Bottom of the lowest band, from local energies, in a simple cubic lattice with space group P4̄3m

A particle in the infinite continuum has H = −∇² + V, where

V = −0.1 C₁ + 0.5 C₂ + 0.3 C₃
C₁ = cos(x + y) + cos(x − y) + cyclic
C₂ = cos x cos y cos z
C₃ = sin x sin y sin z

Lengths are in units of a/2π and energies of (2πħ/a)²/2m, for a cube of side a. Reciprocal vectors G = (h, j, l) have integer entries, and |G|² = h² + j² + l². Bound the least energy E₀, which is measured from V's mean. “+ cyclic” adds the two images, under x → y → z → x, of all the terms before it in its sum.

Bounds and percentage ranges are rounded outwards (lower limits down, upper ones up). Percentages come from the printed numbers.

Term by term V ≥ −(0.1×6 + 0.5×1 + 0.3×1) = −1.4, and subdividing the cell proves V ≥ v = −1.11. To improve on E₀ ≥ −1.11, write H = (∇ + ∇S)†·(∇ + ∇S) + ε, with S real and periodic. Here ε = V + ∇²S − |∇S|² is the local energy of exp(−S). The first term is nonnegative and annihilates exp(−S), so min ε ≤ E₀ ≤ max ε (Barta).

Build S from C₁, C₂ and C₃. Each symmetrized wave C below has −∇²C = tC, so its coefficient in ∇Cᵢ·∇Cⱼ is that in CᵢCⱼ times (tᵢ + tⱼ − t)/2.

wave | t | size at most
C₁ | 2 | 6
C₂ | 3 | 1
C₃ | 3 | 1
C₄ = cos x + cos y + cos z | 1 | 3
C₅ = cos 2x + cos 2y + cos 2z | 4 | 3
C₆ = cos 2x cos y + cos 2x cos z + cyclic | 5 | 6
C₇ = cos 2x cos y cos z + cyclic | 6 | 3
C₈ = cos(2x + 2y) + cos(2x − 2y) + cyclic | 8 | 6
C₉ = cos 2x cos 2y cos z + cyclic | 9 | 3
C₁₀ = sin 2x sin 2y sin z + cyclic | 9 | 3
C₁₁ = cos 2x cos 2y cos 2z | 12 | 1
C₁₂ = sin 2x sin 2y sin 2z | 12 | 1

C₁² = 3 + 2 C₁ + 2 C₅ + 4 C₇ + (1/2) C₈, so |∇C₁|² = 6 + 2 C₁ − 4 C₇ − C₈
C₁C₂ = (1/2) C₄ + (1/2) C₆ + (1/2) C₉, so ∇C₁·∇C₂ = C₄ − C₉
C₁C₃ = (1/2) C₁₀, so ∇C₁·∇C₃ = −C₁₀
C₂² = 1/8 + (1/8) C₅ + (1/16) C₈ + (1/8) C₁₁, so |∇C₂|² = 3/8 + (1/8) C₅ − (1/16) C₈ − (3/8) C₁₁
C₂C₃ = (1/8) C₁₂, so ∇C₂·∇C₃ = −(3/8) C₁₂
C₃² = 1/8 − (1/8) C₅ + (1/16) C₈ − (1/8) C₁₁, so |∇C₃|² = 3/8 − (1/8) C₅ − (1/16) C₈ + (3/8) C₁₁

For S = s₁C₁ + s₂C₂ + s₃C₃, ε has mean −6 s₁² − 0.375 s₂² − 0.375 s₃², and its terms include C₁ times −0.1 − 2 s₁ − 2 s₁², C₂ times 0.5 − 3 s₂ and C₃ times 0.3 − 3 s₃.

The coefficients −0.05, 1/6 and 0.1 would make ∇²S cancel V. Tuned for a term-by-term estimate, S = −0.053 C₁ + 0.16 C₂ + 0.1 C₃ gives
ε = −0.030204 + 0.000382 C₁ + 0.02 C₂ + 0.01696 C₄ − 0.00195 C₅ + 0.011236 C₇ + 0.005034 C₈ − 0.01696 C₉ − 0.0106 C₁₀ + 0.00585 C₁₁ + 0.012 C₁₂.
The waves add up to at most 0.24347 in size, so E₀ ≥ −0.2737.

Tuned for the true minimum, S = −0.06 C₁ + 0.15 C₂ + 0.09 C₃ gives
ε = −0.033075 + 0.0128 C₁ + 0.05 C₂ + 0.03 C₃ + 0.018 C₄ − 0.0018 C₅ + 0.0144 C₇ + 0.0055125 C₈ − 0.018 C₉ − 0.0108 C₁₀ + 0.0054 C₁₁ + 0.010125 C₁₂.
At (π, π, π/2), ε ≈ −0.1121, and subdivision proves −0.1136 ≤ ε ≤ 0.171 everywhere.

Since min ε is concave in S, it can be maximized numerically, and then proved by subdivision. The listed waves join S in order of their terms' sizes in the last ε above. The shortfall is measured from the upper end of −0.03176 ≤ E₀ ≤ −0.03175, which Ritz's method and a Schur complement give in 801 fully symmetric functions (the ground state is positive, so it has that symmetry).

waves in S | rounded coefficients of C₁, C₂, C₃ | E₀ ≥ | relative shortfall | time
C₁, C₂ and C₃ | −0.059, 0.14, 0.090 | −0.1077 | 239% | 75 ms
+ C₄, C₉ | −0.055, 0.16, 0.087 | −0.0651 | 105% | 0.4 s
+ C₇, C₈, C₁₀ | −0.053, 0.16, 0.095 | −0.0447 | 41% | 0.7 s
+ C₅, C₆, C₁₁, C₁₂ | −0.054, 0.17, 0.098 | −0.0369 | 16% | 0.5 s
+ 12 more from the previous row's ε | −0.053, 0.17, 0.099 | −0.0337 | 6.1% | 0.6 s

The dual of the first row minimizes the energy over densities subject only to the uncertainty relation ⟨−∇²⟩ ≥ ⟨C₁⟩²/⟨6 + 2 C₁ − 4 C₇ − C₈⟩ and those for other mixtures of C₁, C₂ and C₃. These means are uncertified:

mean of | relaxed density | ground state
C₁ | 1.2 | 0.4
C₂ | −0.20 | −0.05
C₃ | 0 | −0.024
−∇² | 0.11 | 0.036

Second-order perturbation theory gives −0.1²×3/2 − 0.5²×(1/8)/3 − 0.3²×(1/8)/3 ≈ −0.02917, which is provably too high, by 8.1% to 8.2% of |E₀|.